Temple's bound for an excited level of H₇⁶⁺ as a centred trigonal prism

Nucleus 1 (charge 1) is at (0,0,0); nuclei 2–4 (charge 1) are at height z = 1.2, 1.2 from the z axis, at azimuths 0°, 120° and 240°; nuclei 5–7 (charge 1) are at height z = −1.2, 1.2 from the z axis, at azimuths 0°, 120° and 240°. They are held fixed. An electron in ℝ³, at distances r₁, …, r₇ from them, has H = −½Δ − 1/r₁ − … − 1/r₇ in atomic units. We enclose the lowest level E that transforms like z under D₃h, about the centroid, from a trial function's mean ⟨H⟩ and variance σ².

Bounds are rounded outwards (lower ones down, upper ones up), and gaps come from the printed numbers. Each basis's ⟨H⟩ and Eckart's numerator are rounded up, and ρ and Eckart's denominator down.

The point group D₃h makes the sites within {2–7} equivalent. The distances, which the sums use unrounded, are
site | to 1 | to 2 | to 3 | to 4 | to 5 | to 6 | to 7 | others' charge/distance, summed
1 | 0 | 1.70 | 1.70 | 1.70 | 1.70 | 1.70 | 1.70 | 3.54
2 | 1.70 | 0 | 2.08 | 2.08 | 2.4 | 3.17 | 3.17 | 2.60

All trial functions below have E's symmetry. If ρ is at most the next level of that symmetry, then ⟨(H−E)(H−ρ)⟩ ≥ 0, so E ≥ ⟨H⟩ − σ²/(ρ − ⟨H⟩) once ⟨H⟩ < ρ. Birman–Schwinger with N Sturmian shells on each of the 7 sites and a bounded tail certifies these floors under the first three such levels:
N | lowest | second | third | time
2 | −4.59 | −3.46 | −3.18 | 40 ms
4 | −3.27 | −1.86 | −1.80 | 20 ms
6 | −3.20 | −1.75 | −1.52 | 30 ms
8 | −3.19 | −1.74 | −1.50 | 60 ms
12 | −3.18 | −1.74 | −1.49 | 0.3 s
18 | −3.174 | −1.731 | −1.486 | 7.4 s
So take ρ = −1.74.

As a first trial function u, add up
e^(−0.2rᵢ²) + 10e^(−rᵢ²) + 2e^(−6rᵢ²) for i = 2–4, and its negative for i = 5–7.
With T = −½Δ and V = T − H, normalized u has ⟨T⟩ = 1.07, ⟨V⟩ = 4.07, ‖Tu‖² = 2.445, 2⟨Tu,Vu⟩ = 10.978 and ⟨V²⟩ = 18.378. So ⟨H⟩ is in [−3.01, −3.00] and σ² = ‖Hu‖² − ⟨H⟩² ≈ 2.445 − 10.978 + 18.378 − 9.028, from unrounded integrals, is at most 0.817, which gives E ≥ −3.01 − 0.817/1.26 ≥ −3.66.

Now give each site Gaussians with exponents 0.02×2.5ʲ, j = 0–32 for s, 0–16 for p, 0–7 for d and 2–5 for f, and keep their combinations of that symmetry; the interval integrals take 20 s. Temple uses the Ritz vector, and Lehmann's bound is Temple's maximized over the basis, which grows in j or in angular momentum, whichever gives the smaller σ². The split is the percentage of σ² within 0.08 of a site, from 0.08 to 0.8, and beyond 0.8 (uncertified).
basis | size | ⟨H⟩ | σ² ≤ | split | Temple | Lehmann | its gap/(−E)
s, j≤4 | 5 | −3.023 | 0.815 | 28/49/23 | −3.66 | −3.44 | 13%
sp, j≤4 | 20 | −3.142 | 0.535 | 40/52/8 | −3.53 | −3.35 | 6.6%
sp, j≤7 | 32 | −3.170 | 0.246 | 85/13/2 | −3.35 | −3.28 | 3.5%
sp, j≤11 | 48 | −3.1716 | 0.0504 | 88/4/8 | −3.207 | −3.201 | 0.93%
sp, j≤16 | 68 | −3.17166 | 0.0105 | 45/17/38 | −3.1790 | −3.1776 | 0.19%
spd, j≤16 | 92 | −3.17261 | 0.00518 | 88/3/9 | −3.1763 | −3.1761 | 0.11%
spd, j≤21 | 97 | −3.172618 | 0.00107 | 44/14/42 | −3.17337 | −3.17328 | 0.021%
spdf, j≤21 | 117 | −3.172680 | 0.000477 | 97/2/1 | −3.17302 | −3.17301 | 0.010%
spdf, j≤26 | 122 | −3.1726806 | 6.15×10⁻⁵ | 78/12/10 | −3.172724 | −3.172721 | 0.0013%
spdf, j≤32 | 128 | −3.17268060 | 1.77×10⁻⁵ | 23/40/37 | −3.1726930 | −3.1726901 | 0.00030%
In the last row Temple's bound is 1.77×10⁻⁵/1.43 ≈ 1.2×10⁻⁵ under ⟨H⟩, and beats the Sturmian floor −3.174.

Raising the top exponent from 4.5×10⁶ to 4.4×10⁸ divides σ² by 7.8 and lifts Temple's bound by 0.00030, while the unrounded ⟨H⟩ moves by less than 10⁻⁹. In the row sp, j≤4, Lehmann's vector cuts Temple's error, measured from −3.17268060, 2.0-fold although only 28% of it is the wanted state; 71% is the last row's second Ritz state, at −1.73.

Leaving out some of the 128 functions moves the two unrounded bounds as follows:
left out | ⟨H⟩ rises by | Lehmann falls by
j>11 | 3.5×10⁻⁶ | 0.027
exponents up to 0.05 | 2.9×10⁻⁸ | 5.7×10⁻⁸
p | 0.0020 | 0.0047
d | 2.8×10⁻⁵ | 0.00025
f | 6.2×10⁻⁵ | 0.00027
those on {1} | 0.00055 | 0.0025
those on {2–7} | 0.075 | 0.20

The second level's floor from N = 2, −3.46, is under E itself and can't serve as ρ. With ρ = −1.86 from N = 4, Temple's last gap would be 1.3×10⁻⁵ in place of 1.2×10⁻⁵. Lehmann's method with two levels under ρ = −1.49 gives E ≥ −3.1726888. Its floor for the second level of this symmetry, with the second Ritz value, puts that level in [−1.730659, −1.730563], which is [1.44202, 1.44213] above E. By Eckart's inequality, at most (⟨H⟩ − E)/(ρ − E) ≤ 8.2×10⁻⁶/1.43 ≤ 5.8×10⁻⁶ of the last Ritz vector's squared norm lies outside the true state. Altogether −3.1726888 ≤ E ≤ −3.1726806.